Inner projections for two particles on a sphere around a magnetic monopole, with van der Waals repulsion

Two charged particles on a sphere that is pierced evenly by five flux quanta have H = ½(π₁² + π₂²) + V, with V = 100/r⁶ along the chord r, for unit radius. The π are kinetic momenta, every Landau level is kept, and there is no Zeeman term. E is the lowest level with total angular momentum 0, whose states are spatially antisymmetric.

Bounds are rounded outwards (lower ones down, upper ones up). Gaps come from the printed numbers.

Write the state as f(r) times the free state in the lowest Landau level. On f, H = 5/2 + K + V, and means ⟨…⟩ have the weight r¹¹ on [0, 2]. Here Krᵏ = ¼k(k + 12) rᵏ − k(k + 10) rᵏ⁻², so Kr = −11/r + (13/4)r and Kr² = −24 + 7r². Its levels are 0, 7, 16, … ⟨Krᵏ⟩ = 0 and ⟨r⟩ = 24/13 give ⟨r⁻¹⟩ = 6/11, ⟨r²⟩ = 24/7, ⟨r³⟩ = 32/5, ⟨r⁴⟩ = 12, ⟨r⁵⟩ = 384/17, ⟨r⁶⟩ = 128/3, ⟨r⁷⟩ = 1536/19, ⟨r⁸⟩ = 768/5, ⟨r⁹⟩ = 2048/7 and ⟨r¹⁰⟩ = 6144/11.

Schwarz's inequality gives V ≥ |g⟩⟨g|/⟨g²/V⟩ for any g. Choosing g = (K − ε)f makes this weaker repulsion solvable: it lifts as many of K's levels above ε as the quadratic form G = ⟨fg⟩ + ⟨g²/V⟩ has negative directions. Try f = 1, with Kf = 0 and 1/V = r⁶/100:
⟨r⁶f²⟩ = ⟨r⁶⟩ = 128/3.
So G = (32/75)ε² − ε, negative from 0 to 2.344. Hence E − 5/2 ≥ 2.343.

At ε = 2.612, one level must be lifted:
f = 1 − 0.93r − 0.0056r²
g = 10.23/r − 2.4776 − 0.59334r − 0.0245728r²
⟨fg⟩ ≈ ⟨10.23/r − 11.9915 + 1.65354r + 0.54110796r² + 0.026175408r³ + 0.00013760768r⁴⟩ ≈ −1.334410
⟨g²/V⟩ ≈ ⟨1.046529r⁴ − 0.50691696r⁵ − 0.060012346r⁶ + 0.024373589r⁷ + 0.0047381549r⁸ + 0.0002916005r⁹ + 6.0382250×10⁻⁶r¹⁰⟩ ≈ 1.334341.
G ≈ −0.000069 < 0, so E − 5/2 ≥ 2.612. Bazley's projection on 1, 2, 4, 8 and 16 of K's eigenfunctions gives 2.343, 2.6070, 2.61302, 2.6133318 and 2.613332983.

Building f from the first n of 1, r, r², …, with Rayleigh–Ritz in the same, encloses E − 5/2. Gaps are relative to V's shift of this level, about 2.61.
n | lower | upper | gap | time
2 | 2.6121 | 2.6187 | 0.25% | 8 ms
3 | 2.6121 | 2.6154 | 0.13% | 10 ms
4 | 2.61319 | 2.61342 | 0.0088% | 20 ms
6 | 2.613323 | 2.613341 | 0.00069% | 20 ms
8 | 2.6133325 | 2.6133341 | 6.1×10⁻⁵% | 30 ms
12 | 2.613332980 | 2.613333002 | 8.4×10⁻⁷% | 70 ms
So, with Bazley's lower bound, 5.113332983 ≤ E ≤ 5.113333002.